The transverse-field Ising model on a polyhedron of 8 triangles and 4 quadrilaterals, at Γ = 1

With Pauli matrices on 10 sites, H = C − Γ Σ Xᵢ and C = Σ J ZᵢZⱼ over 20 bonds:
J = 1 on 1–7, 2–3, 3–6, 4–5, 4–10, 6–8, 7–10, 8–9
J = −1 on 1–2, 1–6, 2–10, 3–4, 3–10, 4–6, 5–6, 5–9, 6–7, 7–8, 8–10, 9–10
Bound the lowest energy E₀.

Bounds are rounded outwards (lower ones down, upper ones up), and the values g(b) are rounded down before they are summed. Errors come from the printed bounds.

C is least, −12, in 2 configurations, such as {3,4,7,8} down, which frustrates 3–10, 4–6, 6–7, 8–10. So −12 − 10×1 = −22 ≤ E₀ ≤ −12. Give each site half of its bonds' energy, of size at most ½Σ|J|. Xᵢ anticommutes with that, so E₀ ≥ −4×√(1² + 1.5²) − 4×√(1² + 2²) − 2×√(1² + 3²) ≥ −22.480. That ignores frustration. Sharing out only 0.35C, and bounding the rest by C's minimum, E₀ ≥ −0.65×12 − 4×√(1² + 0.525²) − 4×√(1² + 0.7²) − 2×√(1² + 1.05²) ≥ −20.101.

No off-diagonal element is positive, so E₀ ≥ min Hψ/ψ over configurations, for any ψ > 0 (Barta). Take ψ = r^(C/2) with r = 0.734. If flipping site i raises C by 2bᵢ, then Hψ/ψ = Σ g(bᵢ) with g(b) = −b/2 − 0.734ᵇ, which is at least −3.157 at b = 6, −2.291 at 4, −1.896 at 3, −1.539 at 2, −1.234 at 1, −1 at 0, −0.863 at −1, −0.857 at −2, −1.029 at −3, −1.446 at −4, −3.395 at −6. The worst configuration at each value of C:
C | configurations | down spins of the worst | Hψ/ψ
−12 | 2 | {3,4,7,8} | 4g(3) + 6g(2) ≥ −16.818
−8 | 40 | {3,4,6,7,8} | 2g(4) + 2g(3) + g(2) + 2g(1) + 2g(0) + g(−2) ≥ −15.238
−6 | 88 | {1,3,4,7,8} | 2g(3) + 4g(2) + g(1) + 2g(0) + g(−3) ≥ −14.211
−4 | 140 | {4,7} | g(6) + 2g(3) + 2g(1) + 2g(0) + 3g(−2) ≥ −13.988
−2 | 184 | {1,3,4,7} | g(4) + g(3) + 2g(2) + 2g(1) + 3g(−2) + g(−3) ≥ −13.333
0 | 160 | {3,4,6,8} | g(4) + 2g(3) + g(1) + 2g(0) + g(−1) + g(−2) + 2g(−4) ≥ −13.929
2 | 160 | {1,4,7} | g(6) + g(3) + g(1) + g(0) + g(−1) + 3g(−2) + g(−3) + g(−4) ≥ −13.196
4 | 132 | {1,2,4,5,7,9} | g(2) + 2g(1) + 2g(0) + 2g(−1) + 2g(−2) + g(−6) ≥ −12.842
6 | 64 | {1,2,4,5,7} | g(4) + g(1) + g(0) + 2g(−1) + 3g(−2) + g(−3) + g(−6) ≥ −13.246
8 | 24 | {3,6,8} | 2g(3) + 2g(−1) + 3g(−2) + 2g(−4) + g(−6) ≥ −14.376
10 | 8 | {2,3,6} | g(2) + g(1) + g(−1) + 2g(−2) + 2g(−3) + 3g(−4) ≥ −11.746
12 | 12 | {2,3,6,9} | g(4) + g(−1) + g(−2) + 3g(−3) + 4g(−4) ≥ −12.882
14 | 8 | {2,3,6,8} | g(3) + g(−1) + g(−2) + 2g(−3) + 4g(−4) + g(−6) ≥ −14.853
20 | 2 | {2,3,6,8,9} | 4g(−3) + 4g(−4) + 2g(−6) ≥ −16.69
So Barta's bound is E₀ ≥ −16.818.

The eigenvector certifies −14.34352 ≤ E₀ ≤ −14.34351. It has mean X ≈ 0.52, and weight ≈ 0.49 on the 2 minima of C. Optimized Barta and Rayleigh bounds, with sizes counted after symmetry, and errors from that upper end relative to the 2.34351 that it gains below −12:
  log ψ ∝ C (1 parameter): −16.807 (105%) and −13.757 (25%)
  a weight per bond (6 parameters): −15.546 (51%) and −14.068 (12%)
  + ZᵢZⱼ at distance 2 (14 parameters): −14.588 (10%) and −14.302 (1.8%)
  + all ZᵢZⱼ (15 parameters): −14.546 (8.6%) and −14.310 (1.4%)
  + any function of each bᵢ (22 parameters): −14.479 (5.8%) and −14.324 (0.83%)
Minimizing ⟨H⟩ subject only to ⟨O†O⟩ ≥ 0 needs no enumeration. It gives −14.956 (26%; 48 moments) with O spanned by 1 and single Paulis, −14.944 (26%; 121 moments) with bond ZZ too and −14.391 (2.0%; 858 moments, 0.9 s) with all bond strings.

The two simple lower bounds at other fields, each retuned, with wC shared out among the sites and the rest bounded by C's minimum:
Γ | w | anticommutation ≥ | r | Barta ≥ | E₀ ≤
0.25 | 0.1 | −14.03 | 0.56 | −12.65 | −12.13
3 | 1 | −36.33 | 0.8684 | −33.44 | −31.46
10 | 1 | −102.13 | 0.9534 | −101.21 | −100.47